Casimir inequalities for the spin-½ Heisenberg chain of edge-sharing pentagons

Each cell n ∈ ℤ has spins aₙ, bₙ and cₙ of length ½ (ħ = 1), and

H = Σₙ [2 aₙ·bₙ₊₁ + bₙ·cₙ + cₙ·aₙ₊₁ + 4 aₙ·bₙ].

Bound the ground-state energy per cell, e, in exact rationals by adding angular momenta.

Bounds and percentage ranges are rounded outwards (lower ends down, upper ends up), but a fraction's decimal after ≈ is rounded to the nearest. The gap and percentages come from the printed bounds.

Averaged over n, let x = ⟨aₙ·bₙ₊₁⟩, y = ⟨bₙ·cₙ + cₙ·aₙ₊₁⟩/2 and z = ⟨aₙ·bₙ⟩, so that e = 2x + 2y + 4z. A block here is two groups of spins, with one coupling inside each and one between them. The pairs in a group of total length A add up to [A(A + 1) − Σs(s + 1)]/2, and groups of lengths A ≥ B have a scalar product in [−B(A + 1), AB]. A block's lowest level, averaged over its images under the lattice's symmetries, is a linear inequality on the means, and a linear program combines these.

Single bonds give x ≥ −3/4, y ≥ −3/4 and z ≥ −3/4, so e ≥ −3/2 − 3/2 − 3 = −6.

Blocks of three spins:
- a₁·(b₁ + b₂) ≥ −½×(1 + 1), so x + z ≥ −1 (the last optimum had −3/2).
- b₁·(a₁ + c₁) ≥ −½×(1 + 1), so y + z ≥ −1 (was −3/2).
Then e = 2(x + z) + 2(y + z) ≥ −2 − 2 = −4. An optimal point is x = −1/2, y = −1/2, z = −1/2. Such blocks of four, five or six gain nothing in x, y and z alone.

Bring in the uncoupled p = ⟨aₙ·cₙ + cₙ·bₙ₊₁⟩/2, which must cancel in the end:
- With a₁ + b₂ of length 0 or 1, −2 c₁·(a₁ + b₂) + a₁·b₂ is at least 0 − 3/4 = −3/4 or −1 + 1/4 = −3/4, so x − 4p ≥ −3/4.
- (a₁ + b₁ + c₁)² ≥ 3/4 (spin ½ or more) puts its three pairs' sum at or above (3/4 − 3×3/4)/2, so y + z + p ≥ −3/4.
Then e = (3/2)(x + z) + (1/2)(x − 4p) + 2(y + z + p) + (1/2)z ≥ −3/2 − 3/8 − 3/2 − 3/8 = −15/4 = −3.75. An optimal point is x = −1/4, y = −1/8, z = −3/4, p = 1/8.

Bring in the uncoupled q = ⟨aₙ·aₙ₊₁ + bₙ·bₙ₊₁⟩/2, which must cancel in the end:
- (a₁ + b₁ + b₂)² ≥ 3/4 (spin ½ or more) puts its three pairs' sum at or above (3/4 − 3×3/4)/2, so x + z + q ≥ −3/4.
- With c₁ + a₂ of length 0 or 1, −2 a₁·(c₁ + a₂) + c₁·a₂ is at least 0 − 3/4 = −3/4 or −1 + 1/4 = −3/4, so y − 2p − 2q ≥ −3/4.
Then e = (2/3)(x + z) + (4/3)(x + z + q) + (4/3)(y + z + p) + (2/3)(y − 2p − 2q) + (2/3)z ≥ −2/3 − 1 − 1 − 1/2 − 1/2 = −11/3 ≈ −3.6667. An optimal point is x = −1/4, y = −1/12, z = −3/4, p = 1/12, q = 1/4.

All two-group blocks of up to six among nine consecutive spins (ordered a₁, b₁, c₁, a₂, …), with 16 unknowns, give e ≥ −117/32 ≈ −3.6563 from 8 inequalities, a separate certificate that is not printed. The uncoupled p and q were picked with hindsight, by trying subsets of the means in this program's certificate.

From above, take products of blocks in which two groups at full length are coupled to their least total spin. The projection theorem gives the moments, and a bond between blocks has their product. Periods of 1, 2 and 3 cells were searched.
- Single spins, repeated every cell: point a₁, c₁ up and b₁ down. Then x = −1/4, y = (−1/4 + 1/4)/2 = 0 and z = −1/4, so e ≤ −3/2 = −1.5.
- Pairs, repeated every cell: couple a₁ with b₁ to a singlet, so that ⟨a₁·b₁⟩ = −3/4; point c₁ up. Then x = 0, y = 0 and z = −3/4, so e ≤ −3.
- Up to five spins: nothing lower was found.

Numerically, locally translation-invariant density matrices on 11 spins certify e ≥ −3.2330 (1 s for the best cluster tried), and a matrix-product state of bond dimension 32 certifies e ≤ −3.2256 (3 s). The gap between the rational bounds −117/32 (from all two-group blocks) and −3 is 0.656, about 20% of |e| ≈ 3.2256. By the numerical bounds, the rational lower bound's own error is 64 to 66% of that gap.

The matrix-product state has x = −0.088, y = −0.129, z = −0.698, p = 0.102 and q = 0.072 (uncertified). Its excess over −11/3 is the sum of each inequality's slack times its multiplier:

inequality | slack | multiplier | product
x + z ≥ −1 | 0.214 | 2/3 | 0.143
x + z + q ≥ −3/4 | 0.036 | 4/3 | 0.048
y + z + p ≥ −3/4 | 0.025 | 4/3 | 0.033
y − 2p − 2q ≥ −3/4 | 0.273 | 2/3 | 0.182
z ≥ −3/4 | 0.052 | 2/3 | 0.035

These products, from the rounded means, add up to 0.441.

With coupling J on the z bonds, e = 2x + 2y + Jz. Keep to coupled pairs. Other blocks then matter too:
- b₂·(a₁ + c₂) ≥ −½×(1 + 1), so x + y ≥ −1.
- b₂·(a₁ + a₂ + c₂) ≥ −½×(3/2 + 1), so x + y + z ≥ −5/4.

J | optimal x, y, z | e ≥
0 to 2 | −1/2, −1/2, −1/4 | −2 − (1/4)J
2 to 8 | −1/4, −1/4, −3/4 | −1 − (3/4)J